A moment hierarchy for spins 3/2 on a 13-site fragment of the face-centred cubic lattice

All 13 sites have spin s = 3/2. H = Σ J Sᵢ·Sⱼ over 28 bonds:
J = 1 on 1–3, 1–5, 1–6, 1–8, 2–4, 2–6, 2–7, 2–9, 3–5, 3–8, 4–7, 4–9, 5–8, 5–10, 5–12, 6–8, 6–9, 6–10, 6–11, 7–9, 7–11, 7–13, 8–10, 8–12, 9–11, 9–13, 10–12, 11–13
It has 6.7×10⁷ states and 8 site symmetries. Enclose its ground-state energy E₀.

Bounds are rounded outwards (lower ones down, upper ones up). Gaps and percentages come from the printed bounds.

Luttinger–Tisza. As a matrix, J + diag(μ) ⪰ 0 for μ = 1.89 on {1,2,10,11}, 1.47 on {3,4,12,13}, 2.14 on {5,7}, 4.27 on {6} and 2.01 on {8,9}. Then H + ½Σ μSᵢ² is a sum of squares, and E₀ ≥ −½Σ μ s(s+1) = −½(4×1.89×3.75 + 4×1.47×3.75 + 2×2.14×3.75 + 4.27×3.75 + 2×2.01×3.75) ≥ −48.769. With s² instead, unentangled states have ⟨H⟩ ≥ −29.262.

Or split H into solvable pieces and their symmetry images, and add up the minima. S(A) sums the spins on the sites A:
  0.5 S₆·S(1,2,10,11) ≥ −0.5×(3/2)×(6 + 1) = −5.25
  0.25 S(1,3,5,8)² ≥ 0; likewise S(2,4,7,9)², S(5,8,10,12)² and S(7,9,11,13)²
  0.25 S(1,3,5)² ≥ 0.25×(1/2)×(3/2) = 0.1875; likewise S(2,4,7)², S(5,10,12)² and S(7,11,13)²
  0.25 S(1,6,8)² ≥ 0.25×(1/2)×(3/2) = 0.1875; likewise S(2,6,9)², S(6,8,10)² and S(6,9,11)²
  0.5 S₈·S(3,12) ≥ −0.5×(3/2)×(3 + 1) = −3; likewise S₉·S(4,13)
Pairs in several pieces get their full J: 2×0.5 = 1 on 1–3, 1–5, 1–6, 1–8, 3–5, 3–8, 5–8, 6–8 (and pairs equivalent by symmetry). Subtract the squares' s(s+1) terms, 10×3.75 = 37.5. So E₀ ≥ −5.25 + 4×0.1875 + 4×0.1875 − 2×3 − 37.5 = −47.25. Luttinger–Tisza's optimum would make 0.5 S₆·S(1,2,10,11) ≈ −6.6, below its minimum.

From above, couple spins of sizes a and b to c (a ⊗ b → c), step by step. In a coupled state Sᵢ acts as gᵢS(A) (projection theorem), with g = 1 at first. Joining A to B adds the energy K times the product S(A)·S(B), where K = Σ J gᵢgⱼ over the bonds between them:
  Align S(1,10) to 3: g = 1/2.
  Align S(2,11) to 3: g = 1/2.
  Align S(3,12) to 3: g = 1/2.
  Align S(4,13) to 3: g = 1/2.
  S(2,11) with S₇, 3 ⊗ 3/2 → 3/2: product (3.75 − 12 − 3.75)/2 = −6, K = 2×1×(1/2) = 1, energy −6; g scales by (12 − 6)/3.75 = 8/5 and −3/5.
  S(1,10) with S(2,7,11), 3 ⊗ 3/2 → 9/2: product (24.75 − 12 − 3.75)/2 = 4.5, K = 0, energy 0; g scales by (12 + 4.5)/24.75 = 2/3 and 1/3.
  S(3,12) with S₈, 3 ⊗ 3/2 → 3/2: product (3.75 − 12 − 3.75)/2 = −6, K = 2×1×(1/2) = 1, energy −6; g scales by (12 − 6)/3.75 = 8/5 and −3/5.
  S(4,13) with S₉, 3 ⊗ 3/2 → 3/2: product (3.75 − 12 − 3.75)/2 = −6, K = 2×1×(1/2) = 1, energy −6; g scales by (12 − 6)/3.75 = 8/5 and −3/5.
  S(1,2,7,10,11) with S₆, 9/2 ⊗ 3/2 → 3: product (12 − 24.75 − 3.75)/2 = −8.25, K = 2×1×(1/3) + 2×1×(4/15) = 1.2, energy −9.9; g scales by (24.75 − 8.25)/12 = 11/8 and −3/8.
  S(4,9,13) with S₅, 3/2 ⊗ 3/2 → 3: product (12 − 3.75 − 3.75)/2 = 2.25, K = 0, energy 0; g scales by 1/2 and 1/2.
  S(1,2,6,7,10,11) with S(3,8,12), 3 ⊗ 3/2 → 7/2: product (15.75 − 12 − 3.75)/2 = 0, K = 2×1×(11/24)×(4/5) + 2×1×(−3/5)×(11/24) + 1×(−3/5)×(−3/8) = 49/120, energy 0; g scales by (12 + 0)/15.75 = 16/21 and 5/21.
  S(1,2,3,6,7,8,10,11,12) with S(4,5,9,13), 7/2 ⊗ 3 → 1/2: product (0.75 − 15.75 − 12)/2 = −13.5, K = 1591/3150, energy −4773/700.
So E₀ ≤ −3×6 − 9.9 − 4773/700 < −34.718, with S = 1/2.

Matrix-product states of spin 1/2 keeping 10, 30, 100 and 300 multiplets (4 s) certify E₀ ≤ −36.627, −36.908, −36.920 and −36.920. From below, minimize ⟨H⟩ over moments that obey ⟨O†O⟩ ≥ 0 for O in a growing span of operators, and two commutator conditions that any ground state meets. Quadratics are Sᵢ·Sⱼ, Sᵢ×Sⱼ and the symmetric traceless tensors SᵢᵃSⱼᵇ (also with i = j). Gaps are relative to the best trial energy, −36.920:
  the identity and the 13 spins, which is Luttinger–Tisza with the best μ (23 moments, <0.1 s): E₀ ≥ −48.634, gap 32%
  + quadratics on the 28 bonds (277 moments, 0.1 s): E₀ ≥ −38.699, gap 4.8%
  + quadratics on 51 pairs within distance 2 (526 moments, 0.4 s): E₀ ≥ −37.993, gap 2.9%
  + quadratics on all 78 pairs (632 moments, 0.7 s): E₀ ≥ −37.858, gap 2.5%
  + ⟨[H, Sᵢ·Sⱼ×Sₖ]⟩ = 0 (632 moments, 0.4 s): E₀ ≥ −37.824, gap 2.4%
  + ⟨[O†, [H, O]]⟩ ≥ 0 (632 moments, 1 s): E₀ ≥ −37.756, gap 2.3%
  + Sᵢ(Sⱼ·Sₖ) and Sᵢ·Sⱼ×Sₖ on connected sites (3914 moments, 20 s): E₀ ≥ −37.144, gap 0.61%
So −2.8573 ≤ E₀/13 ≤ −2.8400. Entanglement gains at least −29.262 + 36.92 = 7.658, and the enclosure's width, 0.224, is 2.9% of that.

The quadratics gain 10.776 in reaching −37.858. That bound falls to −38.986 (10% of the gain lost) without Sᵢ·Sⱼ, falls to −44.991 (66% of the gain lost) without Sᵢ×Sⱼ and falls to −37.873 (under 1% of the gain lost) without the tensors.

Uncertified mean ⟨Sᵢ·Sⱼ⟩ in the last relaxation (trial state in brackets), for 42 of the 78 pairs:
  distance 1: −0.65 (−0.56) on 4 pairs like 1–3, −2.38 (−2.32) on 4 pairs like 1–5, −2.30 (−2.33) on 4 pairs like 1–6, −0.19 (−0.15) on 4 pairs like 1–8, −1.16 (−1.26) on 4 pairs like 3–5, −2.82 (−2.84) on 4 pairs like 3–8, 1.31 (1.33) on 2 pairs like 5–8
  distance 2: 1.45 (1.44) on 4 pairs like 1–2
  distance 3: −1.37 (−1.53) on 8 pairs like 1–4
  distance 4: −0.02 (−0.69) on 4 pairs like 3–4
The pieces' gap of 28% arises as the trial state's unrounded correlations give 0.5 S₆·S(1,2,10,11) ≈ −4.65 against −5.25, 0.25 S(1,3,5,8)² ≈ 0.85 against 0, 0.25 S(1,3,5)² ≈ 0.74 against 0.1875, 0.25 S(1,6,8)² ≈ 1.14 against 0.1875 and 0.5 S₈·S(3,12) ≈ −2.84 against −3.

With ⟨H⟩ at most the trial energy, quadratics and commutators certify that in any ground state ⟨Sᵢ·Sⱼ⟩, averaged over the 2 pairs like 5–8, is in [−0.7, 2.12], which leaves its sign open. Likewise S(S+1) ≤ 19.8, so the total spin is at most 7/2.